A wire network of eight cells at flux 3/10 per square

· · · 1 · · ·
· 2 · 1 1 3 ·
4 5 1 1 1 6 7
4 8 · · · · ·

Equal digits mark the unit squares of one cell, and thin wires follow the cells' outlines. With f = 3/10 flux quanta per square, bound the lowest eigenvalue λ of (−i d/ds − a)², where a is the vector potential along a wire and junctions are Kirchhoff. In a superconductor, λ sets the Little–Parks shift of Tc.

Bounds are rounded outwards (lower ones down, upper ones up). Percentages come from the printed bounds.

From the picture's lower left corner, the junctions are at A(5, 3), B(1, 2), C(2, 2), D(5, 2), E(6, 2), F(1, 1), G(2, 1), H(5, 1), I(6, 1), J(1, 0). A ring of length P whose flux is δ from an integer costs at least (2πδ/P)². Share out each wire's kinetic energy among rings:

cells enclosed | wires | P | flux | level | share | share×level ≥
2 | BC BC′ | 4 | 3/10 | 9π²/400 | 1/4 | 0.0555
3 | AD AE DE | 4 | 3/10 | 9π²/400 | 1/4 | 0.0555
4 | BF BJ FJ | 6 | 3/5 | 4π²/225 | 1/4 | 0.0438
7 | EI EI′ | 4 | 3/10 | 9π²/400 | 1/4 | 0.0555
8 | FG FJ GJ | 4 | 3/10 | 9π²/400 | 1/4 | 0.0555
6, 7 | DE DH EI′ HI | 6 | 3/5 | 4π²/225 | 1/4 | 0.0438
1, 3, 6 | AC AE CG EI GH HI | 14 | 12/5 | 4π²/1225 | 3/4 | 0.0241
1, 5, 8 | AC AD BC BF DH FJ GH GJ | 16 | 12/5 | π²/400 | 1/4 | 0.0061
2, 4, 5, 8 | BC′ BJ CG GJ | 10 | 3/2 | π²/100 | 1/4 | 0.0246

No wire's shares may exceed 1 in all, and each wire collects share×level from every ring through it. The phase θ is for later.

wire | cells beside it | ℓ | θ = 2πf∫x dy | share used | cost per probability
AC | 1 | 6 | −6π/5 | 1 | 0.0241 + 0.0061 = 0.0302
AD | 1, 3 | 1 | −3π | 1/2 | 0.0555 + 0.0061 = 0.0616
AE | 3 | 2 | −18π/5 | 1 | 0.0555 + 0.0241 = 0.0796
BC | 2, 5 | 1 | 0 | 1/2 | 0.0555 + 0.0061 = 0.0616
BC′ | 2 | 3 | −3π/5 | 1/2 | 0.0555 + 0.0246 = 0.0801
BF | 4, 5 | 1 | −3π/5 | 1/2 | 0.0438 + 0.0061 = 0.0499
BJ | 4 | 4 | 0 | 1/2 | 0.0438 + 0.0246 = 0.0684
CG | 1, 5 | 1 | −6π/5 | 1 | 0.0241 + 0.0246 = 0.0487
DE | 3, 6 | 1 | 0 | 1/2 | 0.0555 + 0.0438 = 0.0993
DH | 1, 6 | 1 | −3π | 1/2 | 0.0438 + 0.0061 = 0.0499
EI | 6, 7 | 1 | −18π/5 | 1 | 0.0555 + 0.0241 = 0.0796
EI′ | 7 | 3 | −21π/5 | 1/2 | 0.0555 + 0.0438 = 0.0993
FG | 5, 8 | 1 | 0 | 1/4 | 0.0555
FJ | 4, 8 | 1 | −3π/5 | 3/4 | 0.0438 + 0.0555 + 0.0061 = 0.1054
GH | 1 | 3 | 0 | 1 | 0.0241 + 0.0061 = 0.0302
GJ | 8 | 2 | −6π/5 | 3/4 | 0.0555 + 0.0061 + 0.0246 = 0.0862
HI | 6 | 1 | 0 | 1 | 0.0438 + 0.0241 = 0.0679

The cheapest wire bounds the whole, so λ ≥ 0.0302, set by AC and GH. From above, London's trial state has constant modulus. If its phase winds (2, 0, 0, 1, 0, 0, 0, 0) times around the cells, its loop currents 2πj obey Kirchhoff's equations, with lengths as resistances and winding − flux as the source:

12j₁ − j₃ − j₅ − j₆ = 2 − 9/5
4j₂ − j₅ = −3/10
−j₁ + 4j₃ − j₆ = −3/10
6j₄ − j₅ − j₈ = 1 − 3/5
−j₁ − j₂ − j₄ + 4j₅ − j₈ = −3/10
−j₁ − j₃ + 4j₆ − j₇ = −3/10
−j₆ + 4j₇ = −3/10
−j₄ − j₅ + 4j₈ = −3/10

Thus j ≈ (−0.01394, −0.10546, −0.11187, 0.03004, −0.12183, −0.13355, −0.10839, −0.09795), and Σj×(right side) ≈ 0.21294. Times 4π², over the total length 33, this gives λ ≤ 0.2548. The windings (2, 0, 0, 1, 0, 1, 0, 0) give the next-lowest value, 0.2909.

Solving on each wire gives an exact count. The levels below k² number Σ⌊kℓ/π⌋ plus the negative pivots of the Hermitian matrix with diagonal Σ cot kℓ and off-diagonals −Σexp(iθ)/sin kℓ.

Here every kℓ is below π, so only the pivots count.

k | pivots, A to J | count
0.378 | 2.74, 5.56, 2.84, 4.29, 3.88, 5.52, 2.51, 1.14, 2.69, 0.00068 | 0
0.3781 | 2.74, 5.56, 2.83, 4.29, 3.87, 5.52, 2.50, 1.12, 2.68, −0.055 | 1

The count gives 0.142884 ≤ λ ≤ 0.142960. The rings reach 21% of that upper bound, and London's exceeds it by 78%.

The three methods at this and other fields:

flux f | rings' bound, best shares | λ | London's bound | windings
1/16 | 0.0214 | 0.0386 to 0.0387 | 0.0409 | (0, 0, 0, 0, 0, 0, 0, 0)
1/8 | 0.0224 | 0.0589 to 0.0590 | 0.0707 | (1, 0, 0, 0, 0, 0, 0, 0)
3/16 | 0.0466 | 0.110 to 0.111 | 0.159 | (1, 0, 0, 1, 0, 0, 0, 0)
1/4 | 0.0590 | 0.136 to 0.137 | 0.197 | (2, 0, 0, 1, 0, 0, 0, 0)
3/10 | 0.0311 | 0.142884 to 0.142960 | 0.255 | (2, 0, 0, 1, 0, 0, 0, 0)
3/8 | 0.0283 | 0.155 to 0.156 | 0.322 | (2, 0, 0, 1, 1, 1, 0, 0)
1/2 | 0.0503 | 0.154 to 0.155 | 0.343 | (3, 0, 0, 1, 1, 1, 0, 0)